Ground-state conditions on ⟨ZZ⟩ for the transverse-field Ising antiferromagnet on the kagome lattice with centred triangles, J = (1, 1), h = 6

Spins 1/2 with Pauli matrices X, Y, Z sit on the infinite kagome lattice with centred triangles. Its 2D cell has five sites (A1 to A3, B1, B2), and A2(0,1) is A2 shifted by (0,1) cells. Each cell's twelve bonds form two symmetry classes:
class 1, J₁ = 1: A1–A2, A1–A2(0,1), A1–A3, A1–A3(−1,1), A2–A3, A2–A3(−1,0) (making a connected net)
class 2, J₂ = 1: A1–B1, A1–B2(0,1), A2–B1, A2–B2, A3–B1, A3–B2(1,0) (spokes, making a connected net)
H = Σ J ZᵢZⱼ − h Σ Xᵢ counts each bond once, with h = 6. Bound z₂, the mean of ⟨ZZ⟩ over the class-2 bonds, from both sides, for every periodic state that has the least energy per site, e.

Bounds and ranges are rounded outwards (lower ends down, upper ends up). Widths and percentages come from the printed numbers.

Let z₁, z₂ be the means of ⟨ZZ⟩ over each class and x(A), x(B) those of ⟨X⟩ over each letter's sites. Then e = 1.2 z₁ + 1.2 z₂ − 3.6 x(A) − 2.4 x(B). A ground state is stationary, ⟨[H, O]⟩ = 0 for any local O. It is also stable, ⟨P†[H, P]⟩ ≥ 0, as no local operator P can lower its energy (Bratteli–Kishimoto–Robinson). Both conditions are linear in the state, so they survive averaging over symmetries.

Call A1 site 0 and its neighbours A2, A3, A2(0,1), A3(−1,1), B1, B2(0,1) sites 1 to 6. Then
  [H, Z₀]/2i = 6Y₀
  [H, Y₀]/2i = −6Z₀ − X₀Z₁ − X₀Z₂ − X₀Z₃ − X₀Z₄ − X₀Z₅ − X₀Z₆
For P = aZ₀ + ibY₀, stability reads a²(6x(A)) + 2ab(6) + b²(6x(A) − 4z₁ − 2z₂) ≥ 0 for all real a and b. So x(A) > 0 and, since |⟨ZZ⟩| ≤ 1, the determinant gives 6x(A)² + 6x(A) ≥ 6. That alone proves x(A) ≥ 0.618.
Stationarity of Y₀Z₁, with equivalent strings merged, is
  −x(A) + 6⟨Y₀Y₁⟩ − 6z₁ − ⟨X₀Z₁Z₂⟩ − ⟨X₀Z₁Z₃⟩ − ⟨X₀Z₁Z₄⟩ − ⟨X₀Z₁Z₅⟩ − ⟨X₀Z₁Z₆⟩ = 0.

Any state bounds e from above. These repeat a unit along the given cell vectors, perhaps with commuting or disjoint gates on top, so that interval arithmetic can evaluate them on the infinite lattice.
optimized unit | repeated by | e ≤
five unentangled spins | (1,0) (0,1) | −6 + 10⁻⁶
five spins with 12 commuting gates exp(−iθSᶻSᶻ), one a bond, in local axes | (1,0) (0,1) | −6.0848
one 15-site cluster | (1,1) (1,−2) | −6.0659
one 15-site cluster joined by three 4-site gates | (1,0) (1,−3) | −6.0845

The matrix ⟨P†Q⟩ over any list of operators is positive semidefinite in every state. A ground state averaged over symmetries keeps its energy, so entries can be equated under translations and 12 point operations, and many vanish or coincide by spin symmetries and time reversal. Optimizing over the remaining entries, or moments, is a semidefinite program, whose dual certificate is verified in interval arithmetic. Lists are centred on A1 and B1, with 1 included, and reach is the sum of an operator's sites' distances from the centre, in bonds. This positivity uses X, Y, Z to reach 2 (57+39); H's own bond strings to reach 3 (24+15); other Pauli strings on bonds to reach 2 (96+48); products of spins two steps apart to reach 2 (189+81). Stability uses X, Y, Z to reach 1 (21+12); bond strings to reach 1 (54+27). The equations come from those short products O of two listed operators whose commutator needs no new moment. Each row minimizes and maximizes z₂, and also e where no trial energy is assumed.
row | constraints | moments | equations | z₂ | width, of the possible 2 | e | seconds for z₂
1 | positivity, and e at most the unentangled state's | 1386 | 0 | −0.166 to 0.032 | 9.9% | ≥ −6.0860 | 6
2 | positivity, and e at most the best trial state's | 1386 | 0 | −0.078 to −0.055 | 1.2% | ≥ −6.0860 | 8
3 | positivity and stationarity, with no trial state | 1386 | 53 | −0.590 to 0.588 | 59% | −6.0860 to 6.1219 | 5
4 | row 3, and stability for P on one site | 1386 | 53 | −0.075 to −0.058 | 0.85% | −6.0859 to −6.0017 | 6
5 | row 3, and stability for sums of one-site operators | 1386 | 53 | −0.067 to −0.065 | 0.10% | −6.0859 to −6.0825 | 6
6 | row 5, with bond strings in those sums | 1386 | 53 | −0.067 to −0.066 | 0.050% | −6.0859 to −6.0857 | 7
7 | row 6 without stationarity | 1386 | 0 | −0.067 to −0.066 | 0.050% | −6.0860 to −6.0857 | 8
8 | row 6, and e at most the best trial state's | 1386 | 53 | −0.067 to −0.066 | 0.050% | ≥ −6.0859 | 5
9 | row 8 with longer lists | 3104 | 344 | −0.067 to −0.066 | 0.050% | ≥ −6.0859 | 62

A row inherits any bound of a row whose constraints it includes, where that is tighter than its own solve gave. Row 9 takes three-spin products to reach 2 (405+81) for positivity and X, Y, Z to reach 3 (123+93) for stability. The trial energy alone (row 2) leaves a window of 0.023, stability and stationarity alone (row 6) leave 0.001, and together (row 8) they leave 0.001. With no wavefunction at all, the conditions prove e ≤ −6.0857, which beats every trial state here.

The rows' certificates aren't printed. Row 4 gives the best lower bound on e, and row 6 the best upper one. So −6.0859 ≤ e ≤ −6.0857. Diagonalizing 15 sites with periods (1,1) (1,−2) gives an uncertified −6.0861, which the lower bound rules out for the infinite lattice.
The result is −0.067 ≤ z₂ ≤ −0.066, from row 6. The unentangled state has 0.000, which is ruled out, and the best trial state has −0.065, which is ruled out. Row 8 also bounds other symmetry-averaged means:
mean | proved range
z₁ | −0.067 to −0.066
x(A) | 0.984 to 0.985
x(B) | 0.992 to 0.993
ZZ on A1–B2 (2 steps apart) | 0.006 to 0.007
ZZ on A1–A2(1,0) (2 steps apart) | 0.005 to 0.008
ZZ on A1–A1(1,0) (3 steps apart) | −0.006 to 0.003

At other fields, row 6 needs no trial state to give:
h | z₂ | e | width of e's range, relative to its lower end
2 | −0.142 to −0.135 | −2.2022 to −2.1979 | 0.20%
4 | −0.091 to −0.089 | −4.1205 to −4.1199 | 0.015%
8 | −0.053 to −0.052 | −8.0668 to −8.0666 | 0.0025%
10 | −0.044 to −0.043 | −10.0547 to −10.0545 | 0.0020%
14 | −0.033 to −0.032 | −14.0401 to −14.0400 | 0.00071%